A local energy with a node for a linear rotor in an axial field

(a) A linear rotor has H = L² + V with V = 4 cos²θ − 2 cos⁴θ, in units of its rotational constant. E₀ < E₁ < … are its levels with L_z = 2. Bound the excited level E₁.
(b) As in (a), with V = 4 cos²θ − 6 cos⁴θ.
(c) As in (a), with V = 4 cos²θ − 10 cos⁴θ.

Bounds are rounded outwards (lower ones down, upper ones up). Gaps and percentages come from the rounded numbers as printed.

(a) Writing ψ = f(θ) sin²θ e^(2iϕ) turns H into −∇² + V on f, where ∇²f = f″ + 5f′ cot θ, with weight sin⁵θ, and V gains the constant 6. With c = cos θ ∈ [−1, 1] and the constant 6 included, V = −2c⁴ + 4c² + 6.

Let ξ = P exp(−∫W dθ) have one node in 0 < θ < π. States that vanish at ξ's node form a subspace of codimension one, on which Barta's argument works on each side, so E₁ ≥ inf U with U = Hξ/ξ = V + div W − W² + (2WP′ − ∇²P)/P and div W = W′ + 5W cot θ. W is chosen to cancel the pole, and primes mean d/dθ.

Take P = c and W = 0. Then
  2WP′ − ∇²P = 6c
  V + div W − W² = −2c⁴ + 4c² + 6
  U = −2c⁴ + 4c² + 12
  U − 12 = 4c² − 2c⁴ = c²(4 − 2c²) ≥ 0
so E₁ ≥ 12.

Take P = c and W = −(2c/9) sin θ. Then
  2WP′ − ∇²P = 58c/9 − 4c³/9 = (58/9 − 4c²/9)c
  V + div W − W² = −158c⁴/81 + 194c²/81 + 56/9
  U = −158c⁴/81 + 158c²/81 + 38/3
  U − 38/3 = 158c²/81 − 158c⁴/81 = (158/81)c²(1 − c²) ≥ 0
so E₁ ≥ 38/3 > 12.666.

Upper bound. The eigenvalues of H on any two-dimensional subspace, its Ritz values, lie above E₀ and E₁ in turn. Take φ = 1 and the orthogonal χ = c. Matrix elements are taken as (g, Hh) = ∫(g′h′ + Vgh). Averaging over the normalized measure, ⟨cⁿ⁺²⟩/⟨cⁿ⟩ = (n + 1)/(n + 7) and odd moments vanish, so ⟨c²⟩ = 1/7, ⟨c⁴⟩ = 1/21 and ⟨c⁶⟩ = 5/231. Then
  (φ, Hφ) = ⟨−2c⁴ + 4c² + 6⟩ = −2/21 + 4/7 + 6 = 136/21
  (φ, Hχ) = ⟨−2c⁵ + 4c³ + 6c⟩ = 0
  (χ, Hχ) = ⟨−2c⁶ + 4c⁴ + 5c² + 1⟩ = −10/231 + 4/21 + 5/7 + 1 = 430/231
  ‖χ‖² = ⟨c²⟩ = 1/7
The Ritz values solve (E − 136/21)(E − 430/33) = 0, so E₀ ≤ 136/21 < 6.477 and E₁ ≤ 430/33 < 13.031.

So 12.666 ≤ E₁ ≤ 13.031, a gap of 5.6% of the spacing E₁ − E₀ (6.56). Numerically (uncertified) E₁ ≈ 13.0166. On the same scale the lower bounds 12.000 and 12.666 miss it by 15% and 5.3%, and the upper by 0.22%.

(b) With c = cos θ ∈ [−1, 1] and the constant 6 included, V = −6c⁴ + 4c² + 6.

Take P = c and W = 0. Then
  2WP′ − ∇²P = 6c
  V + div W − W² = −6c⁴ + 4c² + 6
  U = −6c⁴ + 4c² + 12
  U − 10 = −6c⁴ + 4c² + 2 = (1 − c²)(6c² + 2) ≥ 0
so E₁ ≥ 10.

Take P = c and W = (c/4) sin θ. Then
  2WP′ − ∇²P = c³/2 + 11c/2 = (c²/2 + 11/2)c
  V + div W − W² = −95c⁴/16 + 91c²/16 + 23/4
  U = −95c⁴/16 + 99c²/16 + 45/4
  U − 45/4 = 99c²/16 − 95c⁴/16 = c²(99/16 − 95c²/16) ≥ 0
so E₁ ≥ 45/4 = 11.25.

Upper bound. Take φ = 1 and the orthogonal χ = c. Averaging over the normalized measure, ⟨cⁿ⁺²⟩/⟨cⁿ⟩ = (n + 1)/(n + 7) and odd moments vanish, so ⟨c²⟩ = 1/7, ⟨c⁴⟩ = 1/21 and ⟨c⁶⟩ = 5/231. Then
  (φ, Hφ) = ⟨−6c⁴ + 4c² + 6⟩ = −2/7 + 4/7 + 6 = 44/7
  (φ, Hχ) = ⟨−6c⁵ + 4c³ + 6c⟩ = 0
  (χ, Hχ) = ⟨−6c⁶ + 4c⁴ + 5c² + 1⟩ = −10/77 + 4/21 + 5/7 + 1 = 410/231
  ‖χ‖² = ⟨c²⟩ = 1/7
The Ritz values solve (E − 44/7)(E − 410/33) = 0, so E₀ ≤ 44/7 < 6.2858 and E₁ ≤ 410/33 < 12.4243.

So 11.2500 ≤ E₁ ≤ 12.4243, a gap of 19% of the spacing E₁ − E₀ (6.14). Numerically (uncertified) E₁ ≈ 12.42162. On the same scale the lower bounds 10.0000 and 11.2500 miss it by 39% and 19%, and the upper by 0.044%.

(c) With c = cos θ ∈ [−1, 1] and the constant 6 included, V = −10c⁴ + 4c² + 6.

Take P = c and W = (2c/3) sin θ. Then
  2WP′ − ∇²P = 4c³/3 + 14c/3 = (4c²/3 + 14/3)c
  V + div W − W² = −86c⁴/9 + 74c²/9 + 16/3
  U = −86c⁴/9 + 86c²/9 + 10
  U − 10 = 86c²/9 − 86c⁴/9 = (86/9)c²(1 − c²) ≥ 0
so E₁ ≥ 10.

Upper bound. Take φ = 1 and the orthogonal χ = c. Averaging over the normalized measure, ⟨cⁿ⁺²⟩/⟨cⁿ⟩ = (n + 1)/(n + 7) and odd moments vanish, so ⟨c²⟩ = 1/7, ⟨c⁴⟩ = 1/21 and ⟨c⁶⟩ = 5/231. Then
  (φ, Hφ) = ⟨−10c⁴ + 4c² + 6⟩ = −10/21 + 4/7 + 6 = 128/21
  (φ, Hχ) = ⟨−10c⁵ + 4c³ + 6c⟩ = 0
  (χ, Hχ) = ⟨−10c⁶ + 4c⁴ + 5c² + 1⟩ = −50/231 + 4/21 + 5/7 + 1 = 130/77
  ‖χ‖² = ⟨c²⟩ = 1/7
The Ritz values solve (E − 128/21)(E − 130/11) = 0, so E₀ ≤ 128/21 < 6.10 and E₁ ≤ 130/11 < 11.82.

So 10.00 ≤ E₁ ≤ 11.82, a gap of 32% of the spacing E₁ − E₀ (5.69). Numerically (uncertified) E₁ ≈ 11.780. On the same scale the lower bound misses it by 31%, and the upper by 0.70%.